Exactly solvable pieces for the spin-1/2 Heisenberg model on the triangle-decorated dice lattice, J = (1, 1, 1)

Spins 1/2 sit on the infinite dice lattice with an extra site joined to both ends of every bond. Its 2D cell has nine sites (A, B1, B2, C1 to C6), and B1(1,0) is B1 shifted by (1,0) cells. Each cell's 18 bonds form three symmetry classes:
class 1, J₁ = 1: A–B1, A–B1(1,0), A–B1(0,1), A–B2, A–B2(−1,0), A–B2(0,−1) (original bonds, making a connected net)
class 2, J₂ = 1: B1–C1, B1–C3(0,−1), B1–C4, B2–C2, B2–C5, B2–C6(0,1) (making three-arm stars)
class 3, J₃ = 1: A–C1(1,0), A–C2, A–C3, A–C4, A–C5(−1,0), A–C6 (making six-arm stars)
H = Σ J Sᵢ·Sⱼ counts each bond once, with ħ = 1. Bound the ground-state energy per site, e.

Decimal bounds are rounded outwards (lower ones down, upper ones up). Gaps and percentages come from the printed numbers.

Let cₖ be the mean of ⟨S·S⟩ over class k. The classes have 2/3, 2/3 and 2/3 bonds per site, so e = (2/3)c₁ + (2/3)c₂ + (2/3)c₃. An operator inequality on a small piece, averaged over its symmetry copies, constrains c₁, c₂ and c₃ in any state. Minimizing e under such constraints gives a lower bound. A piece's sites are numbered as listed, and a sum of spins shares its letter with its quantum number.

Single bonds allow −3/4 ≤ c₁, c₂, c₃ ≤ 1/4, so e ≥ −3/2, with the optimum c = (−3/4, −3/4, −3/4).

Stars.
(a) On the six-arm star {A, C2, C3, C4, C6, C1(1,0), C5(−1,0)}, K = S₂+…+S₇ and T = S₁+K give S₁·K = (1/2)T(T+1) − (1/2)K(K+1) − 3/8, with minimum −2 at (K, T) = (3, 5/2) (next −3/2 at (2, 3/2), then −1 at (1, 1/2)). Its six bonds of class 3 give 6c₃ ≥ −2, which the last optimum's −9/2 violates.
(b) The six-arm star {B1, A, C1, C4, A(−1,0), A(0,−1), C3(0,−1)} has the levels of (a). Its bonds 1–2, 1–5, 1–6 (class 1) and 1–3, 1–4, 1–7 (class 2) give 3c₁ + 3c₂ ≥ −2, which the last optimum's −9/2 violates.
By (a) and (b), e = (1/9)(6c₃) + (2/9)(3c₁ + 3c₂) ≥ −2/9 − 4/9 = −2/3, now at c = (−1/4, −5/12, −1/3).

Simplices.
(c) On the triangle {A, B1, C4}, T = S₁+S₂+S₃ gives S₁·S₂ + S₁·S₃ + S₂·S₃ = (1/2)T(T+1) − 9/8, with minimum −3/4 at T = 1/2 (next 3/4 at 3/2). Its bonds 1–2 (class 1), 2–3 (class 2) and 1–3 (class 3) give c₁ + c₂ + c₃ ≥ −3/4, which the last optimum's −1 violates.
By (c), e = (2/3)(c₁ + c₂ + c₃) ≥ −1/2, now at c = (−1/3, −1/6, −1/4).

Complete multipartite pieces.
(d) On the square {A, A(1,0), B2, B1(1,0)} (opposite corners first), K = S₁+S₂, L = S₃+S₄ and T = K+L give K·L = (1/2)T(T+1) − (1/2)L(L+1) − (1/2)K(K+1), with minimum −2 at (K, L, T) = (1, 1, 0) (next −1 at (1, 1, 1)). Its four bonds of class 1 give 4c₁ ≥ −2, which the last optimum's −4/3 satisfies.
They gain nothing, as c = (−1/3, −1/6, −1/4) still satisfies the one inequality kept for these pieces.

Pieces with weighted inner bonds.
(e) On the three-triangle windmill {B1, A, C4, C1, A(−1,0), A(0,−1), C3(0,−1)}, K = S₂+S₃, L = S₄+S₅, M = S₆+S₇, N = K+L+M and T = S₁+N give 2S₁·N + S₆·S₇ + S₄·S₅ + S₂·S₃ = T(T+1) − N(N+1) + (1/2)M(M+1) + (1/2)L(L+1) + (1/2)K(K+1) − 3, with minimum −13/4 at (K, L, M, N, T) = (0, 0, 1, 1, 1/2), (0, 1, 1, 2, 3/2) and (1, 1, 1, 3, 5/2) (next −9/4), up to swapping like groups of sites. Its bonds 1–2, 1–5, 1–6 (class 1), 1–3, 1–4, 1–7 (class 2) and 2–3, 4–5, 6–7 (class 3), counted with their weights, give 6c₁ + 6c₂ + 3c₃ ≥ −13/4, which the last optimum's −15/4 violates.
By (a) and (e), e = (1/18)(6c₃) + (1/9)(6c₁ + 6c₂ + 3c₃) ≥ −1/9 − 13/36 = −17/36, now at c = (−5/24, −1/6, −1/3).

Trial states give upper bounds.
Point the spins in a plane, with A at 0°, B1 at 120°, B2 at 120°, C1 at 240°, C2 at 240°, C3 at 240°, C4 at 240°, C5 at 240°, C6 at 240° in every cell. Then c₁ = (1/4)cos 120°, c₂ = (1/4)cos 120° and c₃ = (1/4)cos 120°, so e ≤ −1/4 = −0.25.
Put C1, C2, C3, C4, C5 and C6 down and A, B1 and B2 up in every cell. Then 0 of 6, 6 of 6 and 6 of 6 bonds are antiparallel, so c = (1/4, −1/4, −1/4) and e ≤ −1/6 < −0.1666.
On each antiparallel bond, with i up and j down, now apply exp(−2iθ SˣᵢSʸⱼ), and write s = sin θ, u = cos θ. These gates commute, and a partner of spin S shortens a site's mean spin by u^(2S). Summing 2S over a site's partners gives m = 6 (A), 3 (B1, B2) and 2 (C1, C2, C3, C4, C5, C6). With g = uᵐ⁻¹, a gated bond's ⟨S·S⟩ is multiplied by gᵢgⱼ + s(gᵢ + gⱼ), and any other's by u^(2S) for each partner that its ends don't share:
  c₁ = (1/4)u⁷
  c₂ = −(1/4)u³ − (1/4)su − (1/4)su²
  c₃ = −(1/4)u⁶ − (1/4)su − (1/4)su⁵
At s = 0.48, c ≈ (0.1000, −0.3664, −0.2816) and e ≤ −0.3653.
Or isolate the two-arm stars {A, C2, C3}, {B1, C1, C4} and {B2, C5, C6(0,1)}, repeated in every cell. Rotation-averaged ground states make all other bonds vanish. On {A, C2, C3}, K = S₂+S₃ and T = S₁+K give S₁·K = (1/2)T(T+1) − (1/2)K(K+1) − 3/8, with minimum −1 at (K, T) = (1, 1/2). So e ≤ (−3 × 1)/9 = −1/3 < −0.3333.

Each row keeps the pieces above it, except in the last column. Gaps run from the exact fractions above to the −0.3653 of the gated state, relative to its magnitude.
pieces added | inequalities kept for these pieces (the strongest for each left side) | e ≥ | gap | e ≥ from these and single bonds
single bonds | 6 | −1.5000 | 311% | −1.5000
stars | 14 | −0.6667 | 82% | −0.6667
simplices | 1 | −0.5000 | 37% | −0.5000
complete multipartite pieces | 1 | −0.5000 | 37% | −1.3334
pieces with weighted inner bonds | 26 | −0.4723 | 29% | −0.5000
The last column also rests on:
  2c₁ + 2c₂ + 2c₃ ≥ −3/2, from weights 1 (1–2, 1–3, 1–4, 1–5, 2–3, 4–5) on the bow tie {A, B1, C4, B2, C2}
  for complete multipartite pieces, e = (2/3)c₂ + (2/3)c₃ + (1/6)(4c₁) ≥ −1/2 − 1/2 − 1/3 = −4/3
  for pieces with weighted inner bonds, e = (1/3)(2c₁ + 2c₂ + 2c₃) ≥ −1/2
Of the inequalities kept in all rows together, 36 aren't printed above, as no bound in the table needs them.

So −0.4723 ≤ e ≤ −0.3653. The gated state leaves slack 0.3104 in (a) and 0.8068 in (e). Multiplied by 1/18 and 1/9, that is 16% and 84% of the gap of 0.1070. With e ≤ −0.3653, single bonds and the lettered inequalities force c₁ ≥ −0.500; −0.334 ≤ c₃ ≤ −0.012.

Varying J₃ alone needs no new inequality. The bound is then a broken line:
J₃ | optimal c | e ≥
0 to 1/2 | (−1/3, −1/3, 1/4) | −4/9 + (1/6)J₃
1/2 to 2 | (−5/24, −1/6, −1/3) | −1/4 − (2/9)J₃